Spectral gap of a quantum graph with eight vertices and 13 wires

The wires are AB, AE, AF, BC, BD, BE, CD, CF, CG, DH, EF, EG, FG of length 1. The Hamiltonian is −d²/dx², with ψ continuous and outgoing slopes that add up to zero at each vertex, so λ₁ = 0. Bound the gap λ₂. Does an extra wire raise it or lower it?

Bounds are rounded outwards (lower ones down, upper ones up). Percentages and ratios come from the printed bounds.

Cutting DH disconnects the graph, so rearrangement compares it only with an interval of the same length 13 (Nicaise): λ₂ ≥ π²/169 ≥ 0.0584.

From above, take ψ linear on each wire, with A = −3, B = 1, C = 1, D = 7, E = −3, F = −3, G = −3, H = 11.

wire | ℓ | ∫ψ′² | ∫ψ | ∫ψ²
AB | 1 | 16 | −1 | 7/3
AE | 1 | 0 | −3 | 9
AF | 1 | 0 | −3 | 9
BC | 1 | 0 | 1 | 1
BD | 1 | 36 | 4 | 19
BE | 1 | 16 | −1 | 7/3
CD | 1 | 36 | 4 | 19
CF | 1 | 16 | −1 | 7/3
CG | 1 | 16 | −1 | 7/3
DH | 1 | 16 | 9 | 247/3
EF | 1 | 0 | −3 | 9
EG | 1 | 0 | −3 | 9
FG | 1 | 0 | −3 | 9
all | 13 | 152 | −1 | 527/3

With its mean removed, λ₂ ≤ 152/(527/3 − (−1)²/13) = 741/856 ≤ 0.8657.

On all such functions, ∫ψ′² − 0.84∫ψ² has the diagonal (2.16, 2.88, 2.88, 2.16, 2.88, 2.88, 2.16, 0.72) and the off-diagonals −1.14 for ℓ = 1. Of its pivots 2.16, 2.28, 2.31, 0.323, −6.51, 8.35, 3.42, 0.030, one is negative, so these functions' gap exceeds 0.84. The rest of a general ψ vanishes at the vertices, adds its energy without a cross term, and costs at least π². By Cauchy–Schwarz, 1/λ₂ ≤ 1/0.84 + 1/π², so λ₂ ≥ 0.7741. Dividing the wires into equal elements, the same two arguments give:

length | nodes | lower | upper | width/upper | time
1 | 8 | 0.792 | 0.863 | 8.2% | 1 ms
1/2 | 21 | 0.803 | 0.821 | 2.2% | 1 ms
1/4 | 47 | 0.8059 | 0.8101 | 0.52% | 3 ms
1/8 | 99 | 0.8065 | 0.8076 | 0.14% | 6 ms

On a wire of length ℓ, a solution of energy k² is fixed by its end values, which allows an exact count. The number of levels below k² is Σ⌊kℓ/π⌋ plus the number of negative Gaussian pivots of the vertex matrix with diagonal Σ cot kℓ and off-diagonals −1/sin kℓ.

Here every kℓ is below π, so only the pivots count.

k | pivots, A to H | count
0.89816 | 2.39, 2.50, 2.53, 0.263, −11.3, 8.57, 3.71, 8.3×10⁻⁷ | 1
0.89817 | 2.39, 2.50, 2.53, 0.263, −11.3, 8.57, 3.71, −3.0×10⁻⁵ | 2

The count alone gives 0.806691 ≤ λ₂ ≤ 0.806710, and its lower bound is 14 times the first one.

An extra wire adds both a connection and some length. The same count is repeated for four of the 28 pairs of vertices, starting where the trial ψ differs most.

added | ℓ | trial ψ at its vertices | new λ₂ ≥ | new λ₂ ≤ | change of midpoint
AH | 1 | −3, 11 | 1.1314 | 1.1315 | +40%
AH | 3 | −3, 11 | 0.55769 | 0.55770 | −31%
AH | 8 | −3, 11 | 0.16642 | 0.16643 | −79%
DF | 1 | 7, −3 | 1.1129 | 1.1131 | +38%
DF | 3 | 7, −3 | 0.74367 | 0.74368 | −7.8%
DF | 8 | 7, −3 | 0.20316 | 0.20317 | −75%
BG | 1 | 1, −3 | 0.83674 | 0.83675 | +3.7%
BG | 3 | 1, −3 | 0.78516 | 0.78517 | −2.7%
BG | 8 | 1, −3 | 0.20626 | 0.20627 | −74%
BC | 1 | 1, 1 | 0.80286 | 0.80287 | −0.48%
BC | 3 | 1, 1 | 0.77297 | 0.77298 | −4.2%
BC | 8 | 1, 1 | 0.20569 | 0.20570 | −75%

Among these, the largest rise is 40%, for AH of length 1, and the largest fall is 79%, for AH of length 8.